Completing the square for a sum of exponentials

(a) A particle in three dimensions has H = −∇² + V with V = −36e^(−r) + 4e^(−2r) (ħ²/2m = 1). E₀ is its lowest energy. Bound E₀ from below by factorizing H, and from above by a trial state.
(b) As in (a), with V = −36e^(−r) + 6e^(−2r).

Bounds are rounded outwards (lower ones down, upper ones up). Gaps, and the percentages by which bounds miss, come from the rounded numbers as printed.

(a) The ground state has no node, so work among s states. On u = rψ, with u(0) = 0, H acts as −u″ + Vu. Put z = 1 − e^(−r) ∈ (0, 1), so that z′ = 1 − z and V = −32 + 28z + 4z².

For real W(r), integrating ‖u′ + Wu‖² by parts gives H = A†A + U, with A = d/dr + W and U = V + W′ − W² (it is enough to treat u that vanish near r = 0). As A†A ≥ 0, E₀ ≥ inf U, and a number lies under U if the difference can be written with no negative term.

With W = a/z, U = −(a² + a)/z² + a/z − 32 + 28z + 4z², and inf U is largest near a = −0.383. For W = −1/(2z),
  W′ = 1/(2z²) − 1/(2z) and W² = 1/(4z²)
  U = 1/(4z²) − 1/(2z) − 32 + 28z + 4z²
  z²(U + 23) = 1/4 − z/2 − 9z² + 28z³ + 4z⁴ = (z − 1/4)²(7/4 + 30z + 4z²) + 4(z − 3/16)² ≥ 0
so E₀ ≥ −23.

With W = a/z + bz, U = −(a² + a)/z² + a/z − 2ab + b − 32 + (28 − b)z + (4 − b²)z², and inf U is largest near a = −0.717 and b = 4.66. For W = 9z/2 − 2/(3z),
  W′ = 2/(3z²) − 2/(3z) + 9/2 − 9z/2 and W² = 4/(9z²) − 6 + 81z²/4
  U = 2/(9z²) − 2/(3z) − 43/2 + 47z/2 − 65z²/4
  z²(U + 127/8) = 2/9 − 2z/3 − 45z²/8 + 47z³/2 − 65z⁴/4 = (z − 1/4)²[(1 − z)(7/8 + 65z/4) + 8855/4544] + (289/1136)(z − 173/408)² ≥ 0
so E₀ ≥ −127/8 > −15.88.

With W = a/z + bz + kz², U = −(a² + a)/z² + a/z − 2ab + b − 32 + (−2ak − b + 2k + 28)z + (−b² − 2k + 4)z² − 2bkz³ − k²z⁴, and inf U is largest near a = −0.907, b = 6.97 and k = −2.86. For W = −11/(12z) + 85z/12 − 3z²,
  W′ = 11/(12z²) − 11/(12z) + 85/12 − 157z/12 + 6z² and W² = 121/(144z²) − 935/72 + 11z/2 + 7225z²/144 − 85z³/2 + 9z⁴
  U = 11/(144z²) − 11/(12z) − 859/72 + 113z/12 − 5785z²/144 + 85z³/2 − 9z⁴
  z²(U + 141/10) = 11/144 − 11z/12 + 781z²/360 + 113z³/12 − 5785z⁴/144 + 85z⁵/2 − 9z⁶ = (z − 1/6)²[z(z − 7/12)²(29 − 9z) + (365/36)(z − 2261/4380)² + 1051/94608] + 107/103680 + 83z/19440 ≥ 0
so E₀ ≥ −141/10 = −14.1.

Upper bound. The mean energy of any trial state is at least E₀. The state u = z e^(−ar) has ⟨zⁿ⁺¹⟩/⟨zⁿ⟩ = (n + 3)/(2a + n + 3), and kinetic energy a(a + 1). So ⟨H⟩ = a(a + 1) − 32 + 84/(2a + 3) + 24/((a + 2)(2a + 3)), which has a minimum near a = 1.76, and a = 2 gives E₀ ≤ 6 − 32 + 12 + 6/7 = −92/7 < −13.14.

So −14.10 ≤ E₀ ≤ −13.14, a gap of 6.9% of the binding energy. Numerically (uncertified) E₀ ≈ −13.853. On the same scale the lower bounds −23.00, −15.88 and −14.10 miss it by 66%, 15% and 1.8%, and the upper by 5.1%. In the numerical state, and for the last W, ⟨A†A⟩ makes up 5% of E₀ + 141/10 and ⟨U + 141/10⟩ the other 95%.

(b) Put z = 1 − e^(−r) ∈ (0, 1), so that z′ = 1 − z and V = −30 + 24z + 6z².

With W = a/z, U = −(a² + a)/z² + a/z − 30 + 24z + 6z², and inf U is largest near a = −0.379. For W = −1/(2z),
  W′ = 1/(2z²) − 1/(2z) and W² = 1/(4z²)
  U = 1/(4z²) − 1/(2z) − 30 + 24z + 6z²
  z²(U + 87/4) = 1/4 − z/2 − 33z²/4 + 24z³ + 6z⁴ = (z − 1/4)²(23/8 + 27z + 6z²) + 2(z − 3/16)² ≥ 0
so E₀ ≥ −87/4 = −21.75.

With W = a/z + bz, U = −(a² + a)/z² + a/z − 2ab + b − 30 + (24 − b)z + (6 − b²)z², and inf U is largest near a = −0.730 and b = 4.55. For W = 9z/2 − 3/(4z),
  W′ = 3/(4z²) − 3/(4z) + 9/2 − 9z/2 and W² = 9/(16z²) − 27/4 + 81z²/4
  U = 3/(16z²) − 3/(4z) − 75/4 + 39z/2 − 57z²/4
  z²(U + 74/5) = 3/16 − 3z/4 − 79z²/20 + 39z³/2 − 57z⁴/4 = (z − 1/4)²[(1 − z)(15/8 + 57z/4) + 747/704] + (169/880)(z − 15/104)² ≥ 0
so E₀ ≥ −74/5 = −14.8.

Upper bound. The state u = z e^(−ar) has ⟨zⁿ⁺¹⟩/⟨zⁿ⟩ = (n + 3)/(2a + n + 3), and kinetic energy a(a + 1). So ⟨H⟩ = a(a + 1) − 30 + 72/(2a + 3) + 36/((a + 2)(2a + 3)), which has a minimum near a = 1.70, and a = 2 gives E₀ ≤ 6 − 30 + 72/7 + 9/7 = −87/7 < −12.428.

A more flexible state does better. Take u = (1 + 5z)φ with φ = z e^(−5r/2), so that u′/φ = 1/z + 13/2 − 45z/2. Averaging over the normalized φ², ⟨zⁿ⁺¹⟩/⟨zⁿ⟩ = (n + 3)/(n + 8), so ⟨1/z²⟩ = 21, ⟨1/z⟩ = 7/2, ⟨z⟩ = 3/8, ⟨z²⟩ = 1/6, ⟨z³⟩ = 1/12 and ⟨z⁴⟩ = 1/22. Then
  norm = ⟨1 + 10z + 25z²⟩ = 1 + 15/4 + 25/6 = 107/12
  kinetic = ⟨1/z² + 13/z − 11/4 − 585z/2 + 2025z²/4⟩ = 21 + 91/2 − 11/4 − 1755/16 + 675/8 = 615/16
  potential = ⟨−30 − 276z − 504z² + 660z³ + 150z⁴⟩ = −30 − 207/2 − 84 + 55 + 75/11 = −3425/22
and E₀ ≤ (615/16 − 3425/22)/(107/12) = −61905/4708 < −13.148.

So −14.800 ≤ E₀ ≤ −13.148, a gap of 13% of the binding energy. Numerically (uncertified) E₀ ≈ −13.1975. On the same scale the lower bounds −21.750 and −14.800 miss it by 65% and 12%, and the upper bounds −12.428 and −13.148 by 5.8% and 0.38%. In the numerical state, and for the last W, ⟨A†A⟩ makes up 10% of E₀ + 74/5 and ⟨U + 74/5⟩ the other 90%.